Glauber dynamics of a lattice gas on the two-leg ladder

Every site of the two-leg ladder (each site has 2 leg bonds and 1 rung bond) has a particle (●) or none (○). A configuration's weight has a factor 0 per leg bond with both ends occupied, 3/2 per rung bond with both ends occupied and 1/2 per particle. At rate 1 each site is redrawn given the rest. Bound the generator's least nonzero decay rate Δ, for all large periodic systems whose length is a multiple of 6 cells.

All bounds and ranges are rounded outwards (lower limits down, upper ones up). The percentage width comes from the printed bounds.

Dobrushin's bound. A one-site difference between two coupled copies heals at rate 1. It spreads to a neighbour no faster than its influence, the total variation by which it changes that neighbour's law. So Δ ≥ 1 − Σ influence. Throughout, outside neighbours are treated as independent, even if shared or adjacent, which only adds cases. A site's law, as one neighbour (the partner) changes, with one row for each value of its odds:
other neighbours | odds ●:○ without the partner | P(●) if the partner is ●, ○ | influence
leg bond:
leg ●, rung ● | 0:1 | 0, 0 | 0
leg ○, rung ● | 3:4 | 0, 3/7 | 3/7
leg ○, rung ○ | 1:2 | 0, 1/3 | 1/3
rung bond:
leg ●● | 0:1 | 0, 0 | 0
leg ○○ | 1:2 | 3/7, 1/3 | 2/21
Here 1 − (2·3/7 + 1·2/21) gives Δ ≥ 1/21.

Pairs. Minus the generator is a sum H of projectors hₓ = 1 − (conditional average over site x), which commute unless adjacent, so H² ≥ H + Σ{h,h′} over bonds. Also {h,h′} ≥ −c(h + h′), with c the two sites' maximal correlation given the rest. The largest distinct values:
bond | their odds without each other | joint weights | c²
leg | 3:4, 3:4 | [[0,3], [3,4]] | 9²/(3·7·3·7) = 9/49
rung | 1:2, 1:2 | [[3,4], [4,8]] | 8²/(7·12·7·12) = 4/441
So the largest c on each bond equals the largest influence, and this gains nothing on Dobrushin.

The coefficient of h may depend on the other sites, which h leaves alone. An exact check shows {h,h′} + ah + a′h′ ≥ 0 with these a, listed by the site's odds without its partner, for partner ●, ○ (a dash where h vanishes):
leg bond: 3:4 → –, 0.43; 1:2 → –, 0.34
rung bond: 1:2 → −0.01, 0.18
Over its bonds, a site's a add up to 2·0.43 − 0.01 = 0.85 amid leg ○○, rung ●; 2·0.34 + 0.18 = 0.86 amid leg ○○, rung ○. The largest possible sum is 0.86, so Δ ≥ 0.14.

Clusters. A semidefinite program shares the products in H² among the bonds and the connected sets of k sites, so that each set's Σb{h,h′} + Σah is ≥ 0 for every boundary. Then Δ ≥ 1 − Σa, summed over the sets that contain a site.
k | shapes | boundary cases | Δ ≥ (each a constant) | Δ ≥ (each a depends on the neighbours) | unknowns in the latter | seconds
2 | 2 | 7 | 0.0476 | 0.155 | 4 | 0.01
3 | 2 | 30 | 0.234 | 0.310 | 19 | 0.03
4 | 5 | 90 | 0.304 | 0.370 | 49 | 0.1
5 | 6 | 249 | 0.342 | 0.377 | 108 | 1
Without the positive products of non-neighbours, k = 5 gives 0.264.

Upper bound. Δ ≤ ⟨H²⟩/⟨H⟩ for any test function. Take Σεₓuₓ, with u = 1, 0 on ●, ○ and ε changing sign across leg bonds only. With dₓ = hₓuₓ, the ratio is 1 + 2Σ_bonds Re(ε*ε′)⟨dd′⟩/Σ_sites |ε|²⟨d²⟩. Each average lies between its extremes over all boundary conditions of a surrounding patch:
patch | ⟨d²⟩ | ⟨dd′⟩ leg | ⟨dd′⟩ rung | Δ ≤
6 sites (0.02 s) | 0.116 to 0.231 | 0.023 to 0.0598 | −0.022 to −0.0063 | 0.774
10 sites (0.03 s) | 0.116 to 0.15 | 0.0296 to 0.041 | −0.00983 to −0.0063 | 0.564
14 sites (0.05 s) | 0.138 to 0.15 | 0.0338 to 0.0376 | −0.00983 to −0.00865 | 0.492
20 sites (1 s) | 0.14 to 0.143 | 0.035 to 0.0359 | −0.009 to −0.00877 | 0.450
Per cell, the last is 1 + (−4·0.035 − 2·0.00877)/(2·0.143). So 0.377 ≤ Δ ≤ 0.450, a width of 16% of the upper bound.